Raising a lower bound with T1 and T2 operators, a few at a time: one C–C σ bond and one C–N π bond of the molecule C1=NOC1

The molecule C₂H₃NO (SMILES C1=NOC1, with its heavy atoms numbered from the left). Bond lengths in Å: C1–N 1.29; C1–C4 1.48. We keep 4 electrons in 4 localized RHF/6-31G orbitals, and freeze the other 26. Filled in the mean field: 1 = σ(C1–C4), 2 = π(C1–N). Empty: 3 = π*(C1–N), 4 = σ*(C1–C4).

Let a_p and b_p remove an up and a down electron from orbital p, and E_pq = a_p†a_q + b_p†b_q. Then H = Σ h_pq E_pq + ½ Σ (pq|rs) (E_pq E_rs − δ_qr E_ps) is defined by these rounded integrals, with h_pq = h_qp and (pq|rs) = (qp|rs) = (rs|pq). Any others are set to zero. That can drop small repulsion integrals, apart from their mean field, which we add to h. With that and the rounding, this H is only a model of the active space. Energies are in millihartree.
h11 = −2270, h22 = −1724, h33 = −1436, h44 = −1282, h14 = −131, h23 = −128
(11|11) = 706, (11|22) = 384, (11|33) = 412, (11|44) = 637, (22|22) = 495, (22|33) = 499, (22|44) = 380, (33|33) = 525, (33|44) = 411, (44|44) = 625
(12|12) = 18, (13|13) = 20, (14|14) = 155, (23|23) = 160, (24|24) = 12, (34|34) = 19
(11|14) = 6, (11|23) = 92, (22|14) = 69, (22|23) = −38, (33|14) = 80, (33|23) = −25, (44|14) = 2, (44|23) = 90
(12|13) = 18, (12|24) = 13, (12|34) = 17, (13|24) = 14, (13|34) = 18, (14|23) = 42, (24|34) = 14

E₀ is the lowest energy of this finite-basis H for N↑ = 2 up and N↓ = 2 down electrons. Write u_p = a_p†a_p and d_p = b_p†b_p for the occupations. ⟨H⟩ is linear in the moments, the expectation values of normal-ordered products, which make up the reduced density matrices (RDMs). As H is real, we can take the state to be real, so that a product and its adjoint have the same moment. We also average every state over exchanging up and down, so that ⟨d1⟩ = ⟨u1⟩ and so on. Minimizing ⟨H⟩ over all values of the moments that meet a chosen set of necessary conditions is a semidefinite program, and gives a lower bound (the variational 2-RDM method, or bootstrap).

The N-representability conditions that we impose are:
- Sum rules: ⟨(N↑ − 2)X⟩ = ⟨(N↓ − 2)X⟩ = 0, where X is 1, a_p†a_q or b_p†b_q.
- Box bounds: a product of occupations has a moment between 0 and 1, and any other moment is within ±0.5.
- The square O†O has ⟨O†O⟩ ≥ 0 for every real combination O of the operators in a chosen basis, so that their moment matrix ⟨A†B⟩ is positive semidefinite. It has a block for each way of changing N↑ and N↓, up to exchanging them: a†a (with b†b and 1), a†b, aa, ba, a†a†, a†b†, a and a†. Complete blocks give the P (pair), Q (hole pair) and G (particle–hole) conditions.

For a cubic operator O, the three-body terms cancel in the anticommutator {O†, O} = O†O + OO†, which we take as its square. So ⟨{O†, O}⟩ ≥ 0 is one more condition on the same moments (Erdahl). Cubic operators in the basis get blocks of their own, with entries ⟨{A†, B}⟩. The blocks are a†aa (with b†ba) and b†aa, which if complete give the T2 condition, and aaa and baa, which give T1.

This H is small enough to diagonalize, so we do that first. To make a trial state, we take the main kets of the exact lowest state, and optimize and round their amplitudes. This trial state, which we don't normalize, gives an upper bound. In its kets, pq creates the singlet pair a_p†b_q† + a_q†b_p†, and pp creates a_p†b_p†.
ψ = 1000|11 22⟩ − 212|11 33⟩ − 81|22 44⟩ + 18|12 34⟩ + 18|33 44⟩ − 9|22 33⟩ − 7|14 23⟩ + 5|11 23⟩ − 5|11 44⟩
Its energy is U ≈ −5336.575, and its correlation energy, counted from its first ket, is 50. The orbitals hold 1.98, 1.91, 0.09 and 0.02 electrons. By the gap we mean U minus the lower bound, and by a gain or loss a rise or fall of the lower bound. We also use E₀ to judge our progress and decide when to stop.

We start with every linear and quadratic operator in the basis. The bound is then −5338.095.

At each step we look for single operators or small groups that would rule out the current minimizer, and shortlist them, mainly by cheap estimates that use ψ. We try each candidate by solving again, and keep the one that raises the bound most per operator. Those that we show or work through are picked afterwards: the winner, and a sample that favours large gains and violations. Choices are made before rounding, and ties or very near ties are broken arbitrarily. Gains, losses and computed bounds follow from the rounded gaps, so a very small gain or loss shows as zero. Moments, matrix entries, weights and other diagnostics are each rounded from unrounded values, so they can disagree in the last digits, or show as zero when small. Numbers are computed in floating point unless they are called proved. Proved bounds are rounded outwards, and the windows between them come from the printed numbers, as do percentages. By the minimizer we mean the optimal moments, taken near their analytic centre if they aren't unique.

The dual solution is a certificate: it writes ⟨H⟩ as the bound plus nonnegative terms, such as weighted squares. A term's slack is its value in ψ, so the slacks add up to the gap and show where the bound, or ψ, falls short. In a tight certificate, an operator's square can therefore have a large weight only if the operator nearly annihilates ψ. A certificate's split into squares isn't unique, so squares that we quote in different places can come from different splits. If a square averages to −v at the minimizer, forcing it up to zero should raise the bound by about kv²/2, where k is its stiffness. A new operator often gains more than that, since it allows other squares too. One extra solve gives the stiffness of every square: 1/k = gᵀ(∇²Φ)⁻¹g, where g is the gradient of that average with respect to the independent moments, and Φ = −μ Σ log det is the interior-point solver's barrier, summed over the blocks and scalar inequalities, at the central path's point with μ = gap/200.

Step 1. The gap is 1.520. We try 22 candidates, and show 8.
Slack in each block or other part of the certificate, leaving out any that rounds to zero: box bounds 0.06, a†a 0.94, a†b 0.11, aa 0.05, ba 0.19, a†a† 0.05, a†b† 0.12.
The off-diagonal moments that lower the minimizer's energy most, relative to ψ, are ⟨a1†b1†b4a4⟩ = −0.085 (−0.080 in ψ; coefficient 310 in ⟨H⟩, counting every term with this moment), ⟨a1†b2†b3a4⟩ = −0.029 (−0.024 in ψ; coefficient 168 in ⟨H⟩), ⟨a2†b2†b3a3⟩ = −0.2043 (−0.2025 in ψ; coefficient 320 in ⟨H⟩) and ⟨a1†b1†b3a3⟩ = −0.022 (−0.009 in ψ; coefficient 40 in ⟨H⟩).
add | lowest eigenvector of the enlarged matrix | eigenvalue −v | eigenvector's square in ψ | k | kv²/2 | gain
b1†a4a2, b2†a4a1, b2†a3a2 | 0.9 b2†a3a2 − 0.5 b2†a4a1 − 0.2 b1†a4a2 | −0.0012 | 0.00019 | 1400000 | 1.0 | 0.866
b1†a4a2, b2†a3a2 | b2†a3a2 − 0.1 b1†a4a2 | −0.00092 | 0.00016 | 550000 | 0.23 | 0.242
b3†a3a2, b4†a3a1 | b3†a3a2 − 0.1 b4†a3a1 | −0.00092 | 0.00016 | 890000 | 0.38 | 0.367
b1a3a1, b2a4a1 | b2a4a1 + 0.1 b1a3a1 | −0.00092 | 0.00016 | 550000 | 0.23 | 0.242
b1a3a1, b2a4a1, b2a3a2 | 0.9 b2a4a1 − 0.5 b2a3a2 + 0.2 b1a3a1 | −0.0012 | 0.00019 | 1400000 | 1.0 | 0.866
b3a3a1, b4a3a2 | b4a3a2 + 0.1 b3a3a1 | −0.00092 | 0.00016 | 560000 | 0.24 | 0.230
b3a4a1, b4a4a2 | b3a4a1 + 0.1 b4a4a2 | −0.00092 | 0.00016 | 890000 | 0.38 | 0.367
b1a3a2, b2a4a2 | b1a3a2 + 0.1 b2a4a2 | −0.00092 | 0.00016 | 970000 | 0.41 | 0.367
We keep b1†a4a2, b2†a4a1 and b2†a3a2.

Step 2. The gap is 0.654. We try 22 candidates, and show 8.
Slack by part: a†a 0.32, a†b 0.08, ba 0.06, a†b† 0.06, b†aa 0.13.
Terms with most slack, taking at most one from each block: the square of a2†a3 + b2†b3 − 0.89 u2 + 1.77 + … with weight 182 has 0.12; the square of b2†a3a2 − 0.38 b2†a4a1 − 0.15 b1†a4a2 with weight 729 has 0.12; the square of a1†b1 − 0.93 a3†b3 + 0.74 a4†b4 − 0.74 a2†b3 + … with weight 20 has 0.07.
The minimizer has ⟨u1u3⟩ = 0.0427 (0.0433 in ψ) and ⟨a1†a3†a4a2⟩ = −0.0082 (−0.0069 in ψ; coefficient −100 in ⟨H⟩). For A = b1†a3a1 and B = b1†a4a2,
⟨{A†, A}⟩ = ⟨u1⟩ + ⟨u1u3⟩ − ⟨u1d1⟩ − ⟨u1d3⟩ = 0.00078
⟨{A†, B}⟩ = ⟨a1†a3†a4a2⟩ = −0.0082, ⟨{B†, B}⟩ = ⟨u1⟩ − ⟨u1d2⟩ − ⟨u1d4⟩ + ⟨u2u4⟩ = 0.048
So O = A + 0.2B has ⟨{O†, O}⟩ = −0.00058, against 0.00036 in ψ.
Adding b1†a3a1 would give the enlarged matrix the lowest eigenvalue −0.00095, whose eigenvector's square has stiffness 160000, which suggests a gain of 0.072. It gains 0.083.
Other candidates:
add | eigenvector | −v | in ψ | k | kv²/2 | gain
a2†a3a1, b1†b2a3, b4†b3a3 | b1†b2a3 + 0.2 b4†b3a3 + 0.07 a2†a3a1 | −0.0011 | 0.00029 | 160000 | 0.10 | 0.134
b1†a3a1, b4†a2a1 | 0.8 b1†a3a1 − 0.5 b2†a3a2 + 0.3 b2†a4a1 + 0.2 b1†a4a2 + … | −0.0015 | 0.00012 | 200000 | 0.23 | 0.285
b3†a4a1 | b3†a4a1 + … | −0.00025 | 0.00010 | 2600000 | 0.081 | 0.066
b4†a2a1 | 0.7 b2†a4a1 − 0.7 b2†a3a2 + 0.1 b1†a4a2 − 0.02 b4†a2a1 | −0.00033 | 0.00016 | 560000 | 0.030 | 0.156
b4†a4a2 | 0.9 b2†a3a2 − 0.3 b4†a4a2 − 0.1 b1†a4a2 − 0.08 b2†a4a1 | −0.000080 | 0.00022 | 770000 | 0.002 | 0.009
b4†a4a3 | 0.8 b4†a4a3 + 0.5 b2†a3a2 − 0.3 b2†a4a1 − 0.06 b1†a4a2 | −0.00057 | 0.000031 | 190000 | 0.031 | 0.030
b3a3a2 | b3a3a2 | −0.00025 | 0.00010 | 2600000 | 0.081 | 0.042
We keep b4†a2a1, which takes two electrons from σ(C1–C4) and π(C1–N) and puts one into σ*(C1–C4). The new certificate has b4†a2a1 in the square of b2†a3a2 − 0.15 b2†a4a1 − 0.1 b1†a4a2 + 0.013 b4†a2a1, with weight 864, and its cross terms with b4†a2a1 supply 22 of the coefficient 56 of ⟨a1†b2†b4a3⟩ in ⟨H⟩.

Step 3. The gap is 0.498. We try 23 candidates.
As a check, we then solve for each operator not yet in block b†aa, with these gains: b1†a2a1 → 0.020; b1†a3a1 → 0.129; b1†a4a1 → 0.000; b1†a3a2 → 0.002; b1†a4a3 → 0.000; b2†a2a1 → 0.001; b2†a3a1 → 0.000; b2†a4a2 → 0.000; b2†a4a3 → 0.000; b3†a2a1 → 0.000; b3†a3a1 → 0.000; b3†a4a1 → 0.066; b3†a3a2 → 0.004; b3†a4a2 → 0.000; b3†a4a3 → 0.000; b4†a3a1 → 0.001; b4†a4a1 → 0.000; b4†a3a2 → 0.000; b4†a4a2 → 0.005; b4†a4a3 → 0.011.
And for each not yet in block baa: b1a2a1 → 0.000; b2a2a1 → 0.000; b3a2a1 → 0.000; b4a2a1 → 0.001; b1a3a1 → 0.000; b2a3a1 → 0.000; b3a3a1 → 0.000; b4a3a1 → 0.000; b1a4a1 → 0.002; b2a4a1 → 0.000; b3a4a1 → 0.000; b4a4a1 → 0.000; b1a3a2 → 0.000; b2a3a2 → 0.000; b3a3a2 → 0.045; b4a3a2 → 0.000; b1a4a2 → 0.000; b2a4a2 → 0.000; b3a4a2 → 0.000; b4a4a2 → 0.000; b1a4a3 → 0.000; b2a4a3 → 0.001; b3a4a3 → 0.000; b4a4a3 → 0.000.
The best of these is also the best of our candidates. We keep b1†a3a1, which takes two electrons from σ(C1–C4) and π*(C1–N) and puts one into σ(C1–C4).

Step 4. The gap is 0.369. We try 23 candidates, and show 9.
(a) The minimizer has ⟨u3d4⟩ = 0.0019 (0.0012 in ψ) and ⟨a2†b4†b2a4⟩ = −0.0007 (−0.0002 in ψ; coefficient 24 in ⟨H⟩). For A = b4†a4a3 and B = b2†a3a2,
⟨{A†, A}⟩ = ⟨u4⟩ + ⟨u3u4⟩ − ⟨u3d4⟩ − ⟨u4d4⟩ = −0.00003
⟨{A†, B}⟩ = ⟨a2†b4†b2a4⟩ = −0.00071, ⟨{B†, B}⟩ = ⟨u2⟩ + ⟨u2u3⟩ − ⟨u2d2⟩ − ⟨u2d3⟩ = 0.0007
So O = A + 0.6B has ⟨{O†, O}⟩ = −0.00063, against 0.000027 in ψ.
Adding b4†a4a3 would give eigenvalue −0.00060 and stiffness 340000, so we expect 0.061. It gains 0.078.
(b) The minimizer has ⟨u1u3⟩ = 0.0427 (0.0433 in ψ) and ⟨a1†b2†b1a3⟩ = −0.00035 (0.00000 in ψ; coefficient 72 in ⟨H⟩). For A = b1†a3a1, B = b3†a3a2, C = b1†a4a2 and D = b4†a2a1,
⟨{A†, A}⟩ = ⟨u1⟩ + ⟨u1u3⟩ − ⟨u1d1⟩ − ⟨u1d3⟩ = 0.00141
⟨{A†, B}⟩ = −⟨a1†b2†b1a3⟩ = 0.00035, ⟨{B†, B}⟩ = ⟨u3⟩ + ⟨u2u3⟩ − ⟨u2d3⟩ − ⟨u3d3⟩ = 0.00089
⟨{A†, C}⟩ = ⟨a1†a3†a4a2⟩ = −0.00753, ⟨{B†, C}⟩ = −⟨a1†b3†b4a3⟩ = 0.0004, ⟨{C†, C}⟩ = ⟨u1⟩ − ⟨u1d2⟩ − ⟨u1d4⟩ + ⟨u2u4⟩ = 0.0477
⟨{A†, D}⟩ = −⟨a1†b2†b3a4⟩ = 0.0262, ⟨{B†, D}⟩ = ⟨a1†b3†b4a3⟩ = −0.0004, ⟨{C†, D}⟩ = ⟨a1†b1†b4a4⟩ = −0.080, ⟨{D†, D}⟩ = ⟨u4⟩ + ⟨u1u2⟩ − ⟨u1d4⟩ − ⟨u2d4⟩ = 0.95
So O = A − 0.4B + 0.13C − 0.02D has ⟨{O†, O}⟩ = −0.00018, against 0.00013 in ψ.
Adding b3†a3a2 would give eigenvalue −0.00016 and stiffness 560000, so we expect 0.007. It gains 0.018.
Gains from other candidates: b3†a4a1 → 0.026; b4†a4a2 → 0.023; b3a2a1 and b1a4a1 → 0.062; b1a4a1 → 0.008; b4a4a1 and b2a4a3 → 0.076; b4a3a2 and b2a4a3 → 0.060; b3a4a2 and b2a4a3 → 0.058.
We keep b4†a4a3, which takes two electrons from π*(C1–N) and σ*(C1–C4) and puts one into σ*(C1–C4). The new certificate has b4†a4a3 in the square of b4†a4a3 − 0.67 b1†a3a1 − 0.24 b2†a4a1 − 0.07 b1†a4a2 + …, with weight 379, and its cross terms with b4†a4a3 supply 55 of the coefficient 168 of ⟨a1†b3†b2a4⟩ in ⟨H⟩.

Step 5. The gap is 0.291. We try 22 candidates, and show 7.
Terms with most slack: the square of a2†a3 + b2†b3 − 0.48 u2 + 0.94 + … with weight 221 has 0.10; the square of a1†b1 − 0.81 a2†b3 + 0.79 a1†b4 + 0.68 a2†b2 + … with weight 59 has 0.036; the square of a2†b3† − a3†b2† + 0.5 a1†b4† − 0.5 a4†b1† with weight 68 has 0.026.
(a) The minimizer has ⟨a1†b3†b1a3⟩ = −0.0007 (−0.0002 in ψ; coefficient 40 in ⟨H⟩). For A = b1†a2a1 and B = b3†a3a2,
⟨{A†, A}⟩ = ⟨u1⟩ + ⟨u1u2⟩ − ⟨u1d1⟩ − ⟨u1d2⟩ = 0.00018
⟨{A†, B}⟩ = ⟨a1†b3†b1a3⟩ = −0.00069, ⟨{B†, B}⟩ = ⟨u3⟩ + ⟨u2u3⟩ − ⟨u2d3⟩ − ⟨u3d3⟩ = 0.0006
So O = A + 0.8B has ⟨{O†, O}⟩ = −0.00054, against 0.00010 in ψ.
Adding b1†a2a1 and b3†a3a2 would give eigenvalue −0.00066 and stiffness 250000, so we expect 0.054. They gain 0.062, and separately they gain 0.008 and 0.047.
(b) The minimizer has ⟨u3d4⟩ = 0.0018 (0.0012 in ψ) and ⟨a2†b4†b3a4⟩ = −0.0004 (0.0000 in ψ; coefficient 56 in ⟨H⟩). For A = b4†a4a3, B = b3†a3a2 and C = b1†a3a1,
⟨{A†, A}⟩ = ⟨u4⟩ + ⟨u3u4⟩ − ⟨u3d4⟩ − ⟨u4d4⟩ = 0.00010
⟨{A†, B}⟩ = ⟨a2†b4†b3a4⟩ = −0.00043, ⟨{B†, B}⟩ = ⟨u3⟩ + ⟨u2u3⟩ − ⟨u2d3⟩ − ⟨u3d3⟩ = 0.0006
⟨{A†, C}⟩ = ⟨a1†b4†b1a4⟩ = 0.00040, ⟨{B†, C}⟩ = −⟨a1†b2†b1a3⟩ = 0.0002, ⟨{C†, C}⟩ = ⟨u1⟩ + ⟨u1u3⟩ − ⟨u1d1⟩ − ⟨u1d3⟩ = 0.0015
So O = A + 0.6B − 0.3C has ⟨{O†, O}⟩ = −0.00038, against 0.00022 in ψ.
Adding b3†a3a2 would give eigenvalue −0.00030 and stiffness 860000, so we expect 0.039. It gains 0.047.
Gains from other candidates: b1†a2a1, b3†a3a2 and b4†a3a1 → 0.090; b2†a2a1 → 0.011; b3†a4a1 → 0.035; b3†a3a2 and b4†a3a1 → 0.075; b3a4a2 and b2a4a3 → 0.046.
We keep b3†a3a2, which takes two electrons from π(C1–N) and π*(C1–N) and puts one into π*(C1–N). The new certificate has b3†a3a2 in the square of b2†a3a2 − 0.45 b1†a3a1 + 0.3 b4†a4a3 + 0.16 b3†a3a2 − 0.14 b1†a4a2 + 0.017 b4†a2a1 + …, with weight 597, and its cross terms with b3†a3a2 supply 31 of the coefficient 72 of ⟨a1†b3†b4a3⟩ in ⟨H⟩.

Step 6. The gap is 0.244. We try 23 candidates, and show 7.
The minimizer has ⟨a1†a3†a4a2⟩ = −0.0077 (−0.0069 in ψ; coefficient −100 in ⟨H⟩) and ⟨u2u4⟩ = 0.0063 (0.0068 in ψ). For A = b3a4a2, B = b3a3a1 and C = b2a2a1,
⟨{A†, A}⟩ = 1 − ⟨u2⟩ − ⟨u3⟩ − ⟨u4⟩ + ⟨u2u4⟩ + ⟨u2d3⟩ + ⟨u3d4⟩ = 0.00115
⟨{A†, B}⟩ = ⟨a1†a3†a4a2⟩ = −0.00771, ⟨{B†, B}⟩ = 1 − ⟨u1⟩ − 2⟨u3⟩ + ⟨u1u3⟩ + ⟨u1d3⟩ + ⟨u3d3⟩ = 0.0478
⟨{A†, C}⟩ = −⟨a1†b2†b3a4⟩ = 0.0268, ⟨{B†, C}⟩ = ⟨a2†b2†b3a3⟩ = −0.203, ⟨{C†, C}⟩ = 1 − ⟨u1⟩ − 2⟨u2⟩ + ⟨u1u2⟩ + ⟨u1d2⟩ + ⟨u2d2⟩ = 0.95
So O = A + 0.4B + 0.06C has ⟨{O†, O}⟩ = −0.00048, against 0.000062 in ψ.
Adding b2a2a1, b3a3a1 and b3a4a2 would give eigenvalue −0.00040 and stiffness 440000, so we expect 0.035. They gain 0.048, though none of them helps alone.
Other candidates:
add | eigenvector | −v | in ψ | k | kv²/2 | gain
b1†a2a1 | 0.8 b1†a2a1 + 0.6 b3†a3a2 + 0.1 b4†a4a3 − 0.03 b2†a4a1 + … | −0.00032 | 0.000058 | 330000 | 0.017 | 0.015
b3†a4a1 | 0.7 b3†a4a1 − 0.5 b1†a3a1 − 0.5 b4†a4a3 + 0.2 b3†a3a2 + … | −0.00044 | 0.000018 | 540000 | 0.052 | 0.034
b4†a3a1 | 0.6 b4†a4a3 + 0.6 b3†a3a2 + 0.4 b1†a3a1 − 0.08 b4†a3a1 + … | −0.00011 | 0.000055 | 1500000 | 0.009 | 0.028
b4†a4a2 | 0.7 b1†a3a1 − 0.5 b2†a3a2 + 0.4 b4†a4a3 + 0.1 b4†a4a2 + … | −0.000024 | 0.000049 | 9800000 | 0.003 | 0.005
b4a3a2, b2a4a3 | 0.9 b2a4a3 − 0.3 b4a3a2 | −0.00020 | 0.000021 | 3200000 | 0.064 | 0.045
b3a4a2, b2a4a3 | b2a4a3 − 0.3 b3a4a2 | −0.00021 | 0.000012 | 3300000 | 0.073 | 0.041
We keep b3†a4a1, which takes two electrons from σ(C1–C4) and σ*(C1–C4) and puts one into π*(C1–N). Since b3†a4a1 takes an electron from the nearly empty σ*(C1–C4), and its adjoint puts an electron into the nearly full σ(C1–C4), both nearly annihilate ψ, and its square averages to only 0.0001 there. The new certificate has b3†a4a1 in the square of b2†a4a1 + 0.39 b1†a3a1 − 0.36 b2†a3a2 − 0.26 b3†a4a1 + …, with weight 793, and its cross terms with b3†a4a1 supply −418 of the coefficient −512 of ⟨a2†a3⟩ in ⟨H⟩.

Step 7. The gap is 0.210. We try 22 candidates, and show 8.
Slack by part: a†a 0.144, a†b 0.029, ba 0.011, a†b† 0.018, b†aa 0.008.
Terms with most slack: the square of a2†a3 + b2†b3 + 0.6 a1†a4 + 0.6 b1†b4 + … with weight 209 has 0.09; the square of a1†b1 + 0.93 a2†b2 − 0.41 a3†b3 + 0.4 a2†b3 + … with weight 51 has 0.023.
The minimizer has ⟨u3d3⟩ = 0.04335 (0.04303 in ψ) and ⟨a1†b3†b1a3⟩ = −0.0006 (−0.0002 in ψ; coefficient 40 in ⟨H⟩). For A = b3†b2a3, B = b1†b2a1 and C = b4†b1a3,
⟨{A†, A}⟩ = ⟨u3⟩ − ⟨u2u3⟩ + ⟨u2d3⟩ − ⟨u3d3⟩ = 0.00110
⟨{A†, B}⟩ = −⟨a1†b3†b1a3⟩ = 0.00063, ⟨{B†, B}⟩ = ⟨u1⟩ − ⟨u1u2⟩ − ⟨u1d1⟩ + ⟨u1d2⟩ = 0.0021
⟨{A†, C}⟩ = −⟨a1†a3†a4a2⟩ = 0.0076, ⟨{B†, C}⟩ = 0, ⟨{C†, C}⟩ = ⟨u4⟩ − ⟨u1u4⟩ + ⟨u1d3⟩ − ⟨u3d4⟩ = 0.048
So O = A − 0.3B − 0.16C has ⟨{O†, O}⟩ = −0.00029, against 0.00038 in ψ.
Adding b1†b2a1, b3†b2a3 and b4†b1a3 would give eigenvalue −0.00026 and stiffness 650000, so we expect 0.022. They gain 0.016, though none of them helps alone.
Other candidates:
add | eigenvector | −v | in ψ | k | kv²/2 | gain
b1†a2a1 | 0.8 b1†a2a1 + 0.6 b3†a3a2 − 0.2 b2†a4a1 − 0.2 b2†a3a2 + … | −0.00032 | 0.000040 | 370000 | 0.019 | 0.024
b1†a4a1, b3†a4a3 | 0.9 b3†a4a3 − 0.5 b1†a4a1 | −0.00039 | 0.000036 | 340000 | 0.026 | 0.022
b2†a2a1 | b2†a2a1 | −0.00011 | 0.00012 | 1800000 | 0.011 | 0.008
b4†a3a1 | 0.6 b4†a4a3 + 0.6 b1†a3a1 + 0.5 b3†a3a2 − 0.08 b4†a3a1 + … | −0.00011 | 0.000062 | 1300000 | 0.008 | 0.021
b2a3a1, b1a4a1 | b1a4a1 + 0.3 b2a3a1 | −0.000091 | 0.0000088 | 3200000 | 0.013 | 0.010
b3a3a1, b2a4a3 | b2a4a3 + 0.04 b3a3a1 | −0.00020 | 0.000040 | 2800000 | 0.056 | 0.034
b4a3a2, b2a4a3 | 0.9 b2a4a3 − 0.3 b4a3a2 | −0.00020 | 0.000021 | 3100000 | 0.062 | 0.042
We keep b1†a2a1, which takes two electrons from σ(C1–C4) and π(C1–N) and puts one into σ(C1–C4).

Step 8. The gap is 0.186. We try 25 candidates, and show 9.
The minimizer has ⟨u3⟩ = 0.04423 (0.04400 in ψ) and ⟨u1u3⟩ = 0.04302 (0.04326 in ψ). For A = b4a3a1, B = b4a4a2 and C = b1a2a1,
⟨{A†, A}⟩ = 1 − ⟨u1⟩ − ⟨u3⟩ − ⟨u4⟩ + ⟨u1u3⟩ + ⟨u1d4⟩ + ⟨u3d4⟩ = 0.00128
⟨{A†, B}⟩ = ⟨a1†a3†a4a2⟩ = −0.00749, ⟨{B†, B}⟩ = 1 − ⟨u2⟩ − 2⟨u4⟩ + ⟨u2u4⟩ + ⟨u2d4⟩ + ⟨u4d4⟩ = 0.0483
⟨{A†, C}⟩ = ⟨a1†b2†b3a4⟩ = −0.0260, ⟨{B†, C}⟩ = −⟨a1†b1†b4a4⟩ = 0.080, ⟨{C†, C}⟩ = 1 − 2⟨u1⟩ − ⟨u2⟩ + ⟨u1u2⟩ + ⟨u1d1⟩ + ⟨u1d2⟩ = 0.95
So O = A + 0.13B + 0.02C has ⟨{O†, O}⟩ = −0.00010, against 0.000038 in ψ.
Adding b1a2a1, b4a3a1 and b4a4a2 would give eigenvalue −0.00011 and stiffness 3900000, so we expect 0.024. They gain 0.017, though none of them helps alone.
Other candidates:
add | eigenvector | −v | in ψ | k | kv²/2 | gain
b1†b2a1, b3†b2a3, b4†b1a3 | b3†b2a3 − 0.2 b4†b1a3 − 0.1 b1†b2a1 | −0.00015 | 0.00030 | 860000 | 0.010 | 0.007
b2†a2a1 | b2†a2a1 | −0.00011 | 0.00012 | 2100000 | 0.013 | 0.009
b2†a4a3, b3†a3a1, b3†a4a2 | 0.9 b3†a3a1 + 0.3 b3†a4a2 − 0.04 b2†a4a3 | −0.00033 | 0.000030 | 410000 | 0.022 | 0.031
b4†a3a1 | 0.6 b3†a3a2 + 0.5 b4†a4a3 + 0.4 b1†a3a1 − 0.06 b4†a3a1 + … | −0.000052 | 0.000033 | 4900000 | 0.007 | 0.015
b3a2a1, b1a4a1 | 0.7 b3a2a1 + 0.7 b1a4a1 | −0.00010 | 0.000016 | 13000000 | 0.065 | 0.036
b4a3a2, b2a4a3 | 0.9 b2a4a3 − 0.3 b4a3a2 | −0.00020 | 0.000022 | 3800000 | 0.076 | 0.045
b3a4a2, b2a4a3 | b2a4a3 − 0.3 b3a4a2 | −0.00020 | 0.000013 | 3800000 | 0.076 | 0.036
b2a4a3 | b2a4a3 | −0.00011 | 0.00012 | 2100000 | 0.013 | 0.009
We keep b4a3a2 and b2a4a3. Since b4a3a2 takes an electron from the nearly empty σ*(C1–C4), and its adjoint puts an electron into the nearly full π(C1–N), both nearly annihilate ψ, and its square averages to only 0.0006 there. The new certificate has b4a3a2 in the square of b2a4a3 − 0.43 b4a3a2, with weight 408.

Step 9. The gap is 0.141. We try 22 candidates, and show 8.
add | eigenvector | −v | in ψ | k | kv²/2 | gain
b1†a4a3 | 0.6 b4†a4a3 + 0.6 b1†a3a1 + 0.4 b3†a4a1 − 0.005 b1†a4a3 + … | −0.0000090 | 0.000016 | 21000000 | 0.001 | 0.003
b2†a3a1, b2†a4a3, b3†a4a3 | b3†a4a3 − 0.04 b2†a3a1 − 0.008 b2†a4a3 | −0.000068 | 0.000028 | 3700000 | 0.009 | 0.010
b2†a3a1, b3†a4a2, b3†a4a3 | b3†a4a3 − 0.04 b2†a3a1 − 0.04 b3†a4a2 | −0.000063 | 0.000030 | 3800000 | 0.008 | 0.009
b4†a3a1 | 0.6 b1†a2a1 − 0.5 b3†a4a1 − 0.4 b4†a4a3 + 0.06 b4†a3a1 + … | −0.000032 | 0.000019 | 1900000 | 0.001 | 0.007
b1a3a1, b4a3a1, b1a4a3 | b1a4a3 + 0.3 b4a3a1 − 0.008 b1a3a1 | −0.000015 | 0.0000036 | 16000000 | 0.002 | 0.003
b4a3a1, b3a4a1, b1a4a3 | 0.9 b1a4a3 + 0.4 b4a3a1 − 0.3 b3a4a1 | −0.000019 | <0.0000001 | 360000 | <0.001 | 0.002
b2a4a2 | 0.9 b2a4a3 − 0.4 b4a3a2 − 0.03 b2a4a2 | −0.000053 | 0.000012 | 7500000 | 0.011 | 0.016
b3a4a3 | 0.9 b2a4a3 − 0.4 b4a3a2 + 0.008 b3a4a3 | −0.000058 | 0.000010 | 7000000 | 0.012 | 0.017
We keep b3a4a3, which takes three electrons from π*(C1–N) and σ*(C1–C4). The new certificate has b3a4a3 in the square of b2a4a3 − 0.42 b4a3a2 + 0.005 b3a4a3, with weight 418.

Step 10. The gap is 0.124. We try 19 candidates, and show 7.
Slack by part: a†a 0.092, a†b 0.005, ba 0.014, a†b† 0.003, b†aa 0.010.
Terms with most slack: the square of a2†a3 + b2†b3 + 0.95 a1†a4 + 0.95 b1†b4 + … with weight 129 has 0.059.
add | eigenvector | −v | in ψ | k | kv²/2 | gain
b1†a4a3 | 0.6 b1†a3a1 + 0.6 b4†a4a3 + 0.4 b3†a4a1 − 0.006 b1†a4a3 + … | −0.000013 | 0.000020 | 17000000 | 0.001 | 0.004
b2†a3a1, b3†a4a3, b4†a3a2 | 0.9 b3†a4a3 + 0.5 b4†a3a2 − 0.04 b2†a3a1 | −0.000024 | 0.000035 | 1300000 | <0.001 | 0.001
b4†a3a1 | 0.5 b1†a2a1 − 0.5 b4†a4a3 − 0.5 b3†a4a1 + 0.06 b4†a3a1 + … | −0.000035 | 0.000021 | 2000000 | 0.001 | 0.008
b2a2a1, b3a3a1, b3a4a2 | 0.7 b2a4a3 + 0.6 b3a4a2 + 0.2 b3a3a1 − 0.1 b4a3a2 + … | −0.00012 | 0.000002 | 6200000 | 0.045 | 0.036
b4a3a1, b3a4a1, b1a4a3 | 0.7 b1a4a3 + 0.5 b4a3a1 − 0.4 b3a4a1 | −0.000028 | 0.0000001 | 100000 | <0.001 | 0.002
b4a3a1, b1a4a3 | b1a4a3 + 0.3 b4a3a1 | −0.000011 | 0.0000005 | 15000000 | 0.001 | 0.002
b3a4a2 | 0.7 b4a3a2 − 0.6 b2a4a3 − 0.3 b3a4a2 + … | −0.000053 | 0.0000009 | 78000 | <0.001 | 0.001
We keep b2a2a1, b3a3a1 and b3a4a2. The new certificate has b2a2a1 in the square of b2a4a3 + 0.39 b3a4a2 + 0.21 b3a3a1 + 0.03 b2a2a1 + …, with weight 370.

With 15 operators added, the bound is −5336.663 and the gap is 0.088. We stop here, because little is left to gain in this way.

To judge what completing one block would gain, we can add up kv²/2 over the negative eigenvectors that it would have at the last minimizer:
block | lowest eigenvalue | Σ kv²/2 | gain
a†aa | −0.00024 | 0.12 | 0.066
b†aa | −0.00012 | 0.031 | 0.030
aaa | 0 | 0 | 0.000
baa | −0.00012 | 0.031 | 0.030
Completing every cubic block would leave a gap of 0.022.

Call an orbital full if it holds over 1.5 electrons in ψ, empty if under 0.5, and otherwise half-full. This is what the bound loses when a whole class of operators is taken out of the basis, leaving aside the constant and any linear operators:
takes electrons from | puts them into | operators | loss
full, full | full | 1 | 0.013
empty, full | full | 4 | 0.446
empty, full | empty | 2 | 0.114
full, full | empty | 1 | 0.048
empty, empty | empty | 1 | 0.003
full, full, full | – | 1 | 0.029
empty, empty, full | – | 4 | 0.098
empty, empty, empty | – | 1 | 0.053

The sum-of-squares certificate for the conditions that we chose, rounded to rational numbers and verified in exact arithmetic, proves E₀ ≥ −5336.664. These are some of its main squares:
weight | operator | slack
420 | b1†b4 + 0.8 a1†a4 + 0.19 b2†b3 − 0.32 + … | 0.041
419 | a2†b2† + 0.21 a3†b3† + 0.16 a1†b1† + … | 0.002
266 | b3a3 + 0.21 b2a2 + 0.07 b4a4 + … | 0.004
753 | b1†a3a1 − 0.23 b4†a4a3 − 0.12 b3†a3a2 + 0.11 b1†a4a2 + … | 0.003
623 | b2a4a3 + 0.25 b3a4a2 − 0.18 b4a3a2 + 0.12 b3a3a1 + … | 0.0004
561 | b2†a3a2 − 0.17 b4†a4a3 + 0.13 b3†a4a1 − 0.09 b1†a4a2 + … | 0.001
To see why a2†b2† and a3†b3† go together, note that a2†b2†|11 33⟩ = a3†b3†|11 22⟩. These kets have amplitudes −212 and 1000 in ψ, so they cancel in a2†b2† + 0.21 a3†b3†. Its square averages to 0.00003 in ψ, against 0.043 for a2†b2† alone.
Note that b3a3|11 33⟩ = b2a2|11 22⟩. These kets have amplitudes −212 and 1000 in ψ, so they cancel in b3a3 + 0.21 b2a2. Its square averages to 0.00008 in ψ, against 0.043 for b3a3 alone.

With the trial state, we have proved −5336.664 ≤ E₀ ≤ −5336.575, a window of 0.089, or 0.18% of ψ's correlation energy. Our earlier diagonalization gave E₀ ≈ −5336.593, so the lower bound is off by 0.071 and the upper by 0.018.